Two unequal rooms joined by three doors

The hard box 0 < x < 8, 0 < y < 10 has a thin hard wall at x = 5, open for 0 < y < 1, 3 < y < 4 and 6 < y < 9. Bound the lowest levels of the continuum −∇².

Bounds, including those on the lowest level's shift, are rounded outwards (lower ones down, upper ones up). Gaps, percentages and the shift come from the printed numbers.

Without the wall, the first levels are 41π²/1600 = 0.2529 and 89π²/1600 = 0.5490. With the doors shut, the first is π²/20 = 0.4934802. At energy E, the mode sin qy with q = mπ/10 has κ = √(q² − E), and with unit value at the wall and zero at both ends, its slope drops there by D = κ(coth 5κ + coth 3κ).

Weinstein's method lowers the levels by relaxing ψ = 0 on the wall to the single condition ∫gψ dy = 0. Take g = 1 on (1, 1.25), 2 on (1.25, 2.75), 5 on (2.75, 3), 6 on (4, 4.25), 4 on (4.25, 5.75), 12 on (5.75, 6), 7 on (9, 9.25) and 1 on (9.25, 10), so that G = ∫g sin qy dy = [cos(q) + cos(5q/4) + 3 cos(11q/4) − 5 cos(3q) + 6 cos(4q) − 2 cos(17q/4) + 8 cos(23q/4) − 12 cos(6q) + 7 cos(9q) − 6 cos(37q/4) − cos(10q)]/q. At E = 0.444:

m | κ | D | G | G²/D ≤
1 | 0.587626i | −2.9624 | 13.6524 | −62.91
2 | 0.22185i | 0.3929 | 2.255 | 12.95
3 | 0.6665 | 1.360 | −3.663 | 9.87
4 | 1.065 | 2.134 | 0.645 | 0.20
5 | 1.422 | 2.845 | 6.701 | 15.79
6 | 1.7633 | 3.527 | −5.620 | 8.96
7 | 2.0957 | 4.191 | −1.500 | 0.54
8 | 2.4233 | 4.847 | −1.089 | 0.25
9 | 2.748 | 5.496 | 1.011 | 0.19
10 | 3.070 | 6.140 | −1.382 | 0.32

The later terms add at most 12.69, for a total of at most −1.15. A negative total means that the constraint removes the one level below E, so λ₁ ≥ 0.444. From above, let ψ solve −∇²ψ = Eψ in each room. Across the doors it is piecewise linear, with 0 at the ends and 0 at 0.5, 2 at 3.5, 5 at 6.5, 6 at 7.5 and 4 at 8.5. Its transform is F = [−4 sin(3q) + 8 sin(7q/2) − 4 sin(4q) − 10 sin(6q) + 9 sin(13q/2) + 3 sin(15q/2) + 6 sin(17q/2) − 8 sin(9q)]/q². At E = 0.454:

m | κ | D | F | F²D ≤
1 | 0.596074i | −3.797 | 9.8219 | −366.2
2 | 0.2433i | 0.3619 | −10.736 | 41.8
3 | 0.6590 | 1.346 | 6.652 | 59.6
4 | 1.0607 | 2.125 | −0.318 | 0.3
5 | 1.4189 | 2.838 | −5.633 | 90.1
6 | 1.7604 | 3.521 | 4.645 | 76.0
7 | 2.0933 | 4.187 | −0.456 | 0.9
8 | 2.4213 | 4.843 | 0.049 | 0.1
9 | 2.746 | 5.492 | −0.417 | 1.0
10 | 3.0685 | 6.137 | 0.405 | 1.1

The later terms add at most 87.7, for a total of at most −7.6. This has the sign of ∫|∇ψ|² − Eψ², so λ₁ ≤ 0.454. With several functions of each kind the sums become matrices, whose negative eigenvalues count the levels. The first row below starts afresh, with a constant g on each piece of wall and a single hat function in each door, and later rows subdivide these, most finely near the wall's tips.

functions g, ψ | λ₁ | λ₂ | λ₃ | λ₄ | λ₁'s gap/shift | time
3, 3 | 0.435 to 0.463 | 0.663 to 0.727 | 0.942 to 1.011 | 1.185 to 1.260 | 62% | 0.1 s
15, 10 | 0.4457 to 0.4508 | 0.7003 to 0.7082 | 0.963 to 0.977 | 1.238 to 1.247 | 11% | 0.2 s
26, 23 | 0.4474 to 0.4488 | 0.7030 to 0.7051 | 0.9680 to 0.9712 | 1.241 to 1.244 | 3.1% | 0.3 s
53, 52 | 0.44797 to 0.44809 | 0.7038 to 0.7041 | 0.9692 to 0.9696 | 1.241 to 1.243 | 0.26% | 0.8 s

The shift of λ₁ from the shut room is 0.04539 to 0.04552, and the table divides by the first. That is 19% of what removing the wall would give, with 50% of it open.